Weighted clusters for the spin-1 bilinear-biquadratic model on the Shastry–Sutherland lattice, J = (−1, −1), b = 2

Spins 1 sit on the infinite Shastry–Sutherland lattice (a square lattice with orthogonal diagonal dimers, equivalent to the tiling 3².4.3.4). Its 2D cell has four sites (A1 to A4), and A2(−1,0) is A2 shifted by (−1,0) cells. Each cell's ten bonds form two symmetry classes:
class 1, J₁ = −1: A1–A2, A1–A2(−1,0), A1–A3, A1–A3(0,1), A2–A4, A2–A4(0,1), A3–A4, A3–A4(−1,0) (making a connected net)
class 2, J₂ = −1: A1–A4(−1,1), A2–A3 (making dimers)
H = Σ J [Sᵢ·Sⱼ + b (Sᵢ·Sⱼ)²] counts each bond once, with b = 2 and ħ = 1. Bound the ground-state energy per site, e.

Bounds are rounded outwards (lower ones down, upper ones up), and a tiny safety margin can shift even round values. Unless stated otherwise, gaps and percentages come from the printed numbers.

Let c₁, c₂ be the means of ⟨S·S⟩ over each class and q₁, q₂ those of ⟨(S·S)²⟩ over each class. Then e = −2c₁ − 0.5 c₂ − 4q₁ − q₂. One bond has S·S = −2, −1, 1 at total spin 0, 1, 2, with levels −6, −1, −3. Term by term, e ≥ −(5/2) × 6 = −15.0000.

Any state bounds e from above. These repeat a unit along the given cell vectors, perhaps with commuting or disjoint gates on top, so that interval arithmetic can evaluate them on the infinite lattice.
optimized unit | repeated by | e ≤
four unentangled spins | (1,0) (0,1) | −10 + 10⁻⁶
two 10-site clusters | (2,−3) (1,1) | −10.2471
two 10-site and one 4-site cluster joined by seven 3-site gates | (2,−2) (1,2) | −10.3515

For Anderson's cluster bound, spread one cell's total couplings, −8 for c₁, −2 for c₂, −16 for q₁ and −4 for q₂, over the matching terms in a cluster, to make an operator W. Averaged over its symmetry copies, ⟨W⟩ = 4e in the ground state, so e ≥ λ/4 for its lowest eigenvalue λ. The weights can be tuned, and other terms added with weights that cancel over equivalent places, since neither changes that average. These are six of 42 clusters tried with tuned weights, each the best trade-off of bound and simplicity in its size range, except V, picked as a weaker contrast:
I, a class-1 bond with two of its seven neighbours: A1, A2, A3, A3(0,1)
II, a class-1 bond with three of its seven neighbours: A1, A2, A3, A4(0,1), A1(1,0)
III, A1 with its five neighbours and one further site: A1, A4(−1,1), A2, A3, A4, A2(−1,0), A3(0,1)
IV, a class-2 bond with its six neighbours: A1, A4(−1,1), A2(−1,0), A3(0,1), A2, A3, A2(−1,1), A3(−1,1)
V, a class-2 bond with four of its six neighbours and two further sites: A1, A4(−1,1), A2, A3, A2(−1,1), A3(−1,1), A4, A1(−1,1)
VI, a class-2 bond with its six neighbours and two further sites: A1, A4(−1,1), A2(−1,0), A3(0,1), A2(0,1), A3(−1,0), A2, A3, A2(−1,1), A3(−1,1)

The table has certified lower bounds on e, with the number of free weights in brackets. The gap is from a row's best bound to the best trial state's energy, relative to 3.6848, that state's depth below the infinite-temperature energy −20/3.
cluster | sites | bonds by class | equal weights | tuned weights | added pair terms | added four-site terms | gap | seconds
I | 4 | 3+1 | −11.7960 | −11.6667 (4) | none free | none free | 36% | <0.1
II | 5 | 4+2 | −11.3896 | −11.1071 (8) | −11.1071 (10) | −11.1071 (11) | 21% | 0.1
III | 7 | 8+2 | −11.0959 | −10.8487 (8) | −10.8121 (10) | −10.8120 (12) | 12% | 0.9
IV | 8 | 8+3 | −11.0690 | −10.8101 (4) | none free | none free | 12% | 1
V | 8 | 8+3 | −11.5408 | −11.1096 (4) | none free | none free | 21% | 0.9
VI | 10 | 8+5 | −10.8993 | −10.7349 (6) | −10.7270 (10) | not run | 10% | 11
On VI, tuned weights close 30% of the gap from −10.8993 and added pair terms 1.4%. The 7 sites of III beat the 8 of V by 0.2976.

Number the sites of VI from 1 to 10. Each row's terms share its weight evenly.
for | terms | equal weight | mean in a ground state of that W | tuned weight
c₁ | 1–3, 1–4, 2–3, 2–4 | −4 | −0.404 | 0.9
c₁ | 1–7, 1–8, 2–9, 2–10 | −4 | −0.475 | −8.9
c₂ | 1–2 | −0.4 | −0.076 | −2.1
c₂ | 3–6, 4–5 | −0.8 | −0.567 | −2.7
c₂ | 7–8, 9–10 | −0.8 | −0.707 | 2.8
q₁ | 1–3, 1–4, 2–3, 2–4 | −8 | 2.324 | −3.6
q₁ | 1–7, 1–8, 2–9, 2–10 | −8 | 2.454 | −12.4
q₂ | 1–2 | −0.8 | 1.959 | −4
q₂ | 3–6, 4–5 | −1.6 | 2.524 | −2.9
q₂ | 7–8, 9–10 | −1.6 | 2.707 | 2.9
Equal weights let q₂ be 1.959 on 1–2 but 2.707 on the equivalent 7–8. Tuning gives these two terms the weights −4.0 and 1.5, and both means become 2.301 in a mixture of the tuned W's lowest states. For total Sᶻ = 0, 1, 2, 3, 4, W's lowest levels are −42.9435, −42.7823, −42.7365, −42.4948, −42.1696, and no other sector goes below the least of them. With these rounded weights, interval Cholesky factorization proves W ≥ −42.9435, so e ≥ −10.7359. The table's −10.7349 comes from a separate certificate, with the weights tuned to seven decimals.

That optimum still tells apart operators that the lattice makes equivalent. Added terms equalize the sets (a) and (b) in turn, each the best of up to four tried, using two of the four further free weights.
set | added terms | mean just before its turn | weight
(a) | (S·S)² on 1–5, 1–6, 2–5, 2–6 | 1.996 | −2.3
(a) | (S·S)² on 1–9, 1–10, 2–7, 2–8 | 2.034 | 2.3
(b) | S·S on 1–5, 1–6, 2–5, 2–6 | −0.064 | −1.5
(b) | S·S on 1–9, 1–10, 2–7, 2–8 | −0.050 | 1.5
The ten earlier weights are now 0, −8, −5.4, 1.3, 2.1, −3.9, −12.1, −7.4, 1.1, 2.3. With this rounding, W ≥ −42.9105, so e ≥ −10.7277, a gain of 0.0082. With unrounded weights, the two steps bring 54% and 46% of the gain. The table's −10.7270 comes from a separate certificate, with all ten free weights tuned to seven decimals.

The best lower bound is the table's entry for VI with added pair terms, whose certificate isn't printed. So −10.7270 ≤ e ≤ −10.3515, which is 0.3515 to 0.7270 below the unentangled state's −10. Diagonalizing 12 sites with periods (1,1) (1,−2) gives an uncertified −10.6538.
uncertified mean | optimum of cluster VI | best trial state | difference × coefficient in e
c₁ | −0.3577 | −0.2354 | −0.2446
c₂ | −0.3339 | −0.2807 | −0.0266
q₁ | 2.3274 | 2.1802 | 0.5888
q₂ | 2.2995 | 2.2420 | 0.0575
The last column adds up to 0.3751, which differs from cluster VI's gap of 0.3755 owing to rounding.

Retuning cluster IV, without added terms, at other values of b gives these bounds, beside its uncertified means:
b | e ≥ | c₁ | c₂ | q₁ | q₂
0.5 | −3.7501 | 1.00 | 1.00 | 1.00 | 1.00
1 | −5.0001 | 0.22 | 0.22 | 1.78 | 1.78
1.5 | −7.8895 | −0.33 | −0.35 | 2.33 | 2.34
2.5 | −13.7424 | −0.37 | −0.39 | 2.35 | 2.36
3 | −16.6803 | −0.38 | −0.40 | 2.35 | 2.36
4 | −22.5644 | −0.39 | −0.41 | 2.35 | 2.36
Used as a trial state at another b, the original ground state has energy e + (−2q₁ − 0.5 q₂)(b − 2), which can't be below that row's bound. Since e ≤ −10.3515, b = 4 gives 2q₁ + 0.5 q₂ ≤ (−22.5644 + 10.3515)/(−2) ≤ 6.107 and b = 1 gives 2q₁ + 0.5 q₂ ≥ (−5.0001 + 10.3515)/1 ≥ 5.351.